A parabolic quantum dot with Dresselhaus coupling in a magnetic field

An electron in the continuum plane has H = ½π² + 1.125r² + (1/3)(σ_xπ_x − σ_yπ_y) − 0.1σ_z, with π = p + 2(−y, x) for a field B = 4, Pauli matrices σ and ħ = m = e = 1. Enclose E, the second level with J = L_z − σ_z/2 = −3/2.

Bounds, including intermediate ones, are rounded outwards (lower ones down, upper ones up). Relative gaps and percentages come from the printed numbers.

The Fock–Darwin frequencies are Ω = √(2.25 + 4) = 2.5 and Ω ± B/2 = 4.5 and 0.5. With n₊ and n₋ circular quanta, L_z = n₊ − n₋ and the energy is 2.5 + 4.5n₊ + ½n₋ − 0.1σ_z. The coupling raises n₊ while turning ↓ to ↑, with the squared element (1/3·4.5)²(n₊ + 1)/2.5 = 0.9(n₊ + 1), and raises n₋ while turning ↑ to ↓, with (1/90)(n₋ + 1). The sector is a chain with energies aᵢ and bonds bᵢ from i to i + 1:
i | n₊, n₋, spin | aᵢ | bᵢ²
0 | 0, 1, ↑ | 2.9 | 1/45
1 | 0, 2, ↓ | 3.6 | 0.9
2 | 1, 2, ↑ | 7.9 | 1/30
3 | 1, 3, ↓ | 8.6 | 1.8
4 | 2, 3, ↑ | 12.9 | 2/45
5 | 2, 4, ↓ | 13.6 | 2.7
6 | 3, 4, ↑ | 17.9 | 1/18

Cutting the chain gives upper bounds. For lower bounds, Cauchy–Schwarz trades each bond b of the tail for shifts −w and −b²/w of its two sites. If the tail then stays above ε, there are at most as many levels below ε as negative pivots dᵢ = aᵢ − ε − bᵢ²/dᵢ₊₁.

Keep 3 sites, with w alternating between 0.0068 and 0.2 from b₂ on. Site 3 becomes 8.6 − 0.2 − (1/30)/0.0068 ≥ 3.49803, and site 4 becomes 12.9 − 0.0068 − 1.8/0.2 ≥ 3.89320. Every two sites these rise by 3.4 and 0.50. At ε = 3.43915:
  d₂ = 4.46085 − 0.0068 ≈ 4.45405
  d₁ = 0.16085 − 0.9/4.45405 ≈ −0.0412133
  d₀ = −0.53915 + (1/45)/0.0412133 ≈ 0.000050
With one negative pivot, E ≥ 3.43915. The plain cut at ε = 3.43943 has
  d₂ = 4.46057
  d₁ = 0.16057 − 0.9/4.46057 ≈ −0.04119794
  d₀ = −0.53943 + (1/45)/0.04119794 ≈ −0.000029
With two negative pivots, E ≤ 3.43943.

Keep 5 sites, with w alternating between 0.0045 and 0.19 from b₄ on. Site 5 becomes 13.6 − 0.19 − (2/45)/0.0045 ≥ 3.5334567901, and site 6 becomes 17.9 − 0.0045 − 2.7/0.19 ≥ 3.6849736842. Every two sites these rise by 2.5 and 0.26. At ε = 3.4391572248:
  d₄ = 9.4608427752 − 0.0045 ≈ 9.456342775
  d₃ = 5.1608427752 − 1.8/9.456342775 ≈ 4.9704943453
  d₂ = 4.4608427752 − (1/30)/4.9704943453 ≈ 4.454136534127
  d₁ = 0.1608427752 − 0.9/4.454136534127 ≈ −0.0412165898653
  d₀ = −0.5391572248 + (1/45)/0.0412165898653 ≈ 0.00000000036
With one negative pivot, E ≥ 3.4391572248. The plain cut at ε = 3.4391572298 has
  d₄ = 9.4608427702
  d₃ = 5.1608427702 − 1.8/9.4608428 ≈ 4.97058488
  d₂ = 4.4608427702 − (1/30)/4.97058488 ≈ 4.45413665127
  d₁ = 0.1608427702 − 0.9/4.45413665127 ≈ −0.041216589551
  d₀ = −0.5391572298 + (1/45)/0.041216589551 ≈ −0.00000000053
With two negative pivots, E ≤ 3.4391572298.

In exact arithmetic, with gaps relative to the oscillator energy 2.5:
sites | first w | lower | upper | relative gap | seconds
2 | 0.21 | 3.43 | 3.64 | 0.084 | 0.04
3 | 0.0068 | 3.43915 | 3.43943 | 1.1e-4 | 0.04
4 | 0.2 | 3.439156 | 3.439168 | 4.8e-6 | 0.04
5 | 0.0045 | 3.4391572248 | 3.4391572298 | 2.0e-9 | 0.04

The eigenstate's weights on sites 0 to 4 are about 0.0681, 0.8914, 0.0404, 5.5e-5 and 1.1e-6 (uncertified). They give ⟨σ_z⟩ ≈ −0.783. Second-order perturbation theory from site 1 gives 3.6 + (1/45)/0.7 − 0.9/4.3 ≈ 3.4224, which is below the best lower bound by 0.67% of 2.5.

The lowest level at six values of J:
J | without the coupling | lower | upper
3/2 | 7.1 | 6.71556 | 6.71557
1/2 | 2.6 | 2.39990 | 2.39991
−1/2 | 2.4 | 2.37946 | 2.37947
−3/2 | 2.9 | 2.86037 | 2.86038
−5/2 | 3.4 | 3.34245 | 3.34246
−7/2 | 3.9 | 3.82552 | 3.82553
Of these, J = −1/2 is the lowest. Any other J has n₊ ≥ 2 or n₋ ≥ 4, so its quanta carry at least 2. Completing squares with a share 0.3 of that energy absorbs the coupling, and leaves at least 2.5 + 0.7·2 + min(0.1 − 0.2/0.3, −0.1 − (1/45)/0.3) ≥ 3.333, so J = −1/2 is the ground state.